SU(2) electrons at fillings 1/3, 4/5 and 4/3 of the n = 1 Landau level, between two metal gates

Electrons with two degenerate flavours on the infinite plane are confined to the n = 1 Landau level, with ν particles per flux quantum. Lengths are in magnetic lengths ℓ, and energies in e²/ℓ. Metal planes lie at distance 5 on both sides. The pair potential is v(r) = Σⱼ (−1)ʲ/√(r² + 100j²), summed over all integers j, with transform v̂(k) = 2π tanh(5k)/k. The level's form factor is F = 1 − (1/2)x, with x = k². We bound ε, the least interaction energy per particle less the uniform mean field, over all flavour states, in this projected model.

Bounds are rounded outwards: lower ones and their terms down, and upper ones (the trial states' energies) up. Gaps and percentages come from the printed numbers.

The guiding centres Rⱼ have a structure factor s = ⟨|Σⱼ exp(ik·Rⱼ)|²⟩/N ≥ 0, averaged over angles and without the mean density's peak. Write x = k² and [f] = ∫s f exp(−x/2) dx. A particle has on average aₘ = 2ν − 2(−1)ᵐ + [Lₘ] ≥ 0 partners of relative angular momentum m, with Laguerre's Lₘ(x). Swapping a pair's flavours gives −(−1)ᵐ, so the SU(2) generators' structure factor, also nonnegative, has moments [Lₘ]′ = 3 − (3/2)aₘ for even m and −3 + (1/2)aₘ for odd m. Pairs of holes can't be negative in number either, so aₘ ≥ 12 − 12/ν for odd m and 4 − 4/ν for even m. With U = (1 − (1/2)x)² v̂/(4π), ε = ε₀ + [U]/2, where ε₀ = −½∫U exp(−x/2) dx = −0.403196, rounded down. Since s ≥ 0, any W ≤ U has [W] ≤ [U], and any Y ≥ 0 has [Y] ≥ 0. A certificate is a W whose moment the constraints bound from below. Interval arithmetic proves each inequality for all x > 0.

ν = 1/3.
W = 0.0985L₀ + 0.097L₂ + 0.013L₃ = 0.2085 − 0.233x + 0.136x²/2 − 0.013x³/6 ≤ U
Y = 0.001L₀ ≥ 0

x | 0.5 | 1 | 2.2 | 4 | 8.8 | 15
U | 0.3971 | 0.1250 | 0.0034 | 0.2500 | 1.948 | 5.454
W | 0.1087 | 0.0413 | 0.0019 | 0.2258 | 1.947 | 4.701
Y | 0.0010 | 0.0010 | 0.0010 | 0.0010 | 0.0010 | 0.0010

So [W] − [Y]′ = 0.362 − 0.417ν + 0.1a₀ + 0.097a₂ + 0.013a₃, and ε ≥ −0.40320 + 0.11150 = −0.29170.

ν = 4/5.
W = 0.08L₀ + 0.079L₂ + 0.005L₃ = 0.164 − 0.173x + 0.094x²/2 − 0.005x³/6 ≤ U

x | 0.5 | 1 | 2.1 | 4 | 7 | 10 | 18.4
U | 0.3971 | 0.1250 | 0.0009 | 0.2500 | 1.181 | 2.530 | 7.838
W | 0.0891 | 0.0372 | 0.0003 | 0.1707 | 0.9702 | 2.301 | 7.702

So [W] = 0.308 − 0.328ν + 0.08a₀ + 0.079a₂ + 0.005a₃, and ε ≥ −0.40320 + 0.02280 = −0.38040.

ν = 4/3.
W = 0.091L₀ + 0.089L₂ + 0.008L₃ = 0.188 − 0.202x + 0.113x²/2 − 0.008x³/6 ≤ U

x | 0.5 | 1 | 2.1 | 4 | 7 | 12.7
U | 0.3971 | 0.1250 | 0.0009 | 0.2500 | 1.181 | 4.016
W | 0.1010 | 0.0412 | 0.0006 | 0.1987 | 1.085 | 4.004

So [W] ≥ 0.04666 + 0.091(a₀ − 1) + 0.089(a₂ − 1) + 0.008(a₃ − 3), and ε ≥ −0.40320 + 0.02333 = −0.37987.

Upper bounds come from Hartree–Fock states with full flavours and one partly filled. Uniform occupation f of a flavour gives its particles fε₀.

State | ν = 1/3 | ν = 4/5 | ν = 4/3
uniform occupation | −0.1343 | −0.3225 | −0.3359
stripes | −0.2398 (period 5) | −0.3503 (period 5.4) | −0.3623 (period 5)
triangular Wigner crystal | −0.2503 | −0.3580 (of holes) | −0.3649
triangular crystal of 2-particle bubbles | −0.2465 | −0.3452 (of holes) | −0.3640
triangular crystal of 3-particle bubbles | −0.2150 | – | −0.3561

Optimized lower bounds follow, first from the pair constraints up to a given m, and last with one group of them left out.

Constraints | ν = 1/3 | ν = 4/5 | ν = 4/3 | Time
s ≥ 0 alone | −0.4032 | −0.4032 | −0.4032 | –
m ≤ 1 | −0.4032 | −0.4032 | −0.4032 | 0.04 s
m ≤ 3 | −0.2893 | −0.3799 | −0.3798 | 0.06 s
m ≤ 5 | −0.2887 | −0.3776 | −0.3798 | 0.08 s
m ≤ 7 | −0.2884 | −0.3775 | −0.3797 | 0.1 s
m ≤ 11 | −0.2881 | −0.3773 | −0.3797 | 0.2 s
m ≤ 15 | −0.2881 | −0.3773 | −0.3797 | 0.2 s
m ≤ 19 | −0.2881 | −0.3770 | −0.3797 | 0.4 s
m ≤ 19 without aₘ ≥ 0 | −0.4032 | −0.4032 | −0.3797 | –
m ≤ 19 without the flavour channel | −0.2881 | −0.3774 | −0.3797 | –
m ≤ 19 without hole pairs | – | – | −0.4032 | –

With gaps relative to the best trial energy:
At ν = 1/3, −0.2881 ≤ ε ≤ −0.2503 (15%); at maximal polarization, the pair constraints of the one partly filled flavour give ε ≥ −0.2877.
At ν = 4/5, −0.3770 ≤ ε ≤ −0.3580 (5.3%); at maximal polarization, the pair constraints of the one partly filled flavour give ε ≥ −0.3628.
At ν = 4/3, −0.3797 ≤ ε ≤ −0.3649 (4.1%); at maximal polarization, the pair constraints of the one partly filled flavour give ε ≥ −0.3744.

The first amplitudes at the relaxations' optima are uncertified, and 0 means under 0.0005.

m | 0 | 1 | 2 | 3 | 4 | 5 | 6 | 7
pseudopotential Vₘ | 0.477 | 0.286 | 0.324 | 0.191 | 0.142 | 0.113 | 0.0933 | 0.0789
ν = 1/3: aₘ with pair constraints | 0 | 0.08 | 0 | 0 | 0 | 5.22 | 0.88 | 0
in the best trial state | 0 | 0.28 | 0 | 1.40 | 0 | 2.08 | 0 | 1.52
ν = 4/5: aₘ with pair constraints | 0 | 3.07 | 0 | 1.03 | 3.93 | 0.40 | 0.08 | 4.77
in the best trial state | 0 | 3.00 | 0 | 3.04 | 0 | 3.18 | 0 | 3.35
ν = 4/3: aₘ with pair constraints | 1.00 | 4.18 | 1.00 | 3.00 | 2.78 | 4.01 | 1.00 | 3.88